The ground-state spin of Fe₈ as a pair of butterflies linked at the bodies

All 8 sites are Fe³⁺ (s = 5/2). H = Σ J Sᵢ·Sⱼ over 12 bonds (model values, cm⁻¹):
J = 40 on 1–2, 5–6
J = 30 on 1–5, 2–6
J = 10 on 1–3, 1–4, 2–3, 2–4, 5–7, 5–8, 6–7, 6–8
Without diagonalizing, which total spin from 0 to 20 has the least energy E(S)? M is the total Sᶻ.

Bounds are rounded outwards (lower ones down, upper ones up). Differences and the percentage come from the printed bounds.

Lieb–Mattis fails on the loop 1–2–3–1, with its 3 antiferromagnetic bonds. A best collinear state turns 2, 5 down and frustrates 1–3, 1–4, 6–7, 6–8, for an energy −1375 + 2×250 = −875 and |M| = 10. Others tie with it at |M| = 0 and 5.

S(A) sums the spins on the sites A, and a ⊗ b → c gives the sizes of two spins and of their sum. In a coupled state Sᵢ acts as gᵢS(A) (projection theorem), with g = 1 at first. Joining A to B adds the energy K times the product S(A)·S(B), where K = Σ J gᵢgⱼ over the bonds between them:
  Align S(1,6) to 5: g = 1/2.
  Align S(2,5) to 5: g = 1/2.
  Align S(3,4,7,8) to 10: g = 1/4.
  S(1,6) with S(2,5), 5 ⊗ 5 → 1: product (2 − 30 − 30)/2 = −29, K = 2×40×(1/2)×(1/2) + 2×30×(1/2)×(1/2) = 35, energy −1015; g scales by 1/2 and 1/2.
  S(1,2,5,6) with S(3,4,7,8), 1 ⊗ 10 → 9: product (90 − 2 − 110)/2 = −11, K = 8×10×(1/4)×(1/4) = 5, energy −55.
So min E ≤ −1015 − 55 = −1070, with S = 9. A matrix-product state certifies E(0) ≤ −1103.3. Any sector with a lower bound above that is out.

Split H − 100M into solvable pieces, whose minima add up to a lower bound. M′ is a piece's own M:
  10 S₁·S₅ − 10M′ is least at 5/2 ⊗ 5/2 → 0: 10×(−8.75) − 10×0 = −87.5; likewise S₂·S₆
  5 S(1,2,3)² − 35M′ is least at spin 5/2: 5×8.75 − 35×(5/2) = −43.75; likewise S(1,2,4)², S(5,6,7)² and S(5,6,8)²
  20 S(1,6)·S(2,5) − 20M′ is least at 5 ⊗ 5 → 0: 20×(−30) − 20×0 = −600
Bonds in several pieces get their full J: 20 + 2×10 = 40 on 1–2; 20 + 10 = 30 on 1–5 (and bonds equivalent by symmetry). The pieces' fields total 2×35 + 20 + 10 = 100 on 1, 2, 5, 6; 35 on 3, 4, 7, 8. The field missing on single spins costs at most 4×65×(5/2) = 650. Subtract the squares' s(s+1) terms, 525. The sum is −2×87.5 − 4×43.75 − 600 − 650 − 525 = −2125, so at M = S, E(S) ≥ −2125 + 100S. That reaches −1103.3 at S ≈ 10.22, and excludes S ≥ 11.

A moment bound minimizes ⟨H⟩ requiring only ⟨O†O⟩ ≥ 0 for spin polynomials O of a given degree (at degree 3, scalars and vectors on connected sites), and that S² acts as S(S+1) in the moments used. Optimality adds two facts about a sector's lowest state: ⟨[H, Sᵢ·Sⱼ×Sₖ]⟩ = 0, and ⟨[O, [H, O]]⟩ ≥ 0 for O = Σ c Sᵢ·Sⱼ. Certified bounds on E(S) (costs are for S = 0), with a dash where one wasn't run:
S | multiplets | degree 1 (7 moments, <0.1 s) ≥ | degree 2 (67, <0.1 s) ≥ | + optimality (67, 0.1 s) ≥ | + degree 3 (258, 0.7 s) ≥ | trial ≤
0 | 2666 | −1312.6 | −1120.2 | −1113.7 | −1103.8 | −1103.3
1 | 7700 | −1311.8 | −1119.6 | −1113.6 | −1103.5 | −1102.4
2 | 11,900 | −1310.4 | −1118.4 | −1112.6 | −1102.6 | –
3 | 14,875 | −1308.3 | −1116.5 | −1110.8 | −1101.1 | –
4 | 16,429 | −1305.4 | −1113.9 | −1108.3 | −1099.0 | –
5 | 16,576 | −1301.8 | −1110.2 | −1104.9 | −1096.3 | –
6 | 15,520 | −1297.6 | −1105.3 | −1100.6 | – | –
7 | 13,600 | −1292.6 | −1098.9 | – | – | –
8 | 11,200 | −1286.8 | −1090.8 | – | – | –
9 | 8680 | −1280.4 | −1081.1 | – | – | −1070.0
10 | 6328 | −1273.0 | −1056.8 | – | – | –
The spins not listed are already excluded.

Degree 1 removes none; degree 2 removes S = 7 to 10; optimality removes S = 6; degree 3 removes S = 2 to 5. E(0) is enclosed to 0.5 cm⁻¹ (0.045% of 1103.3). The bounds don't decide between S = 0 and 1. The trial energy for S = 1 is 0.9 cm⁻¹ above that for 0, and E(1) is enclosed to 1.1.

Uncertified, symmetrized ⟨Sᵢ·Sⱼ⟩ at S = 0 in the last relaxation (trial state in brackets), for one bond of each symmetry class: −6.85 (−6.85) on 1–2, −1.49 (−1.49) on 1–3, −7.27 (−7.27) on 1–5.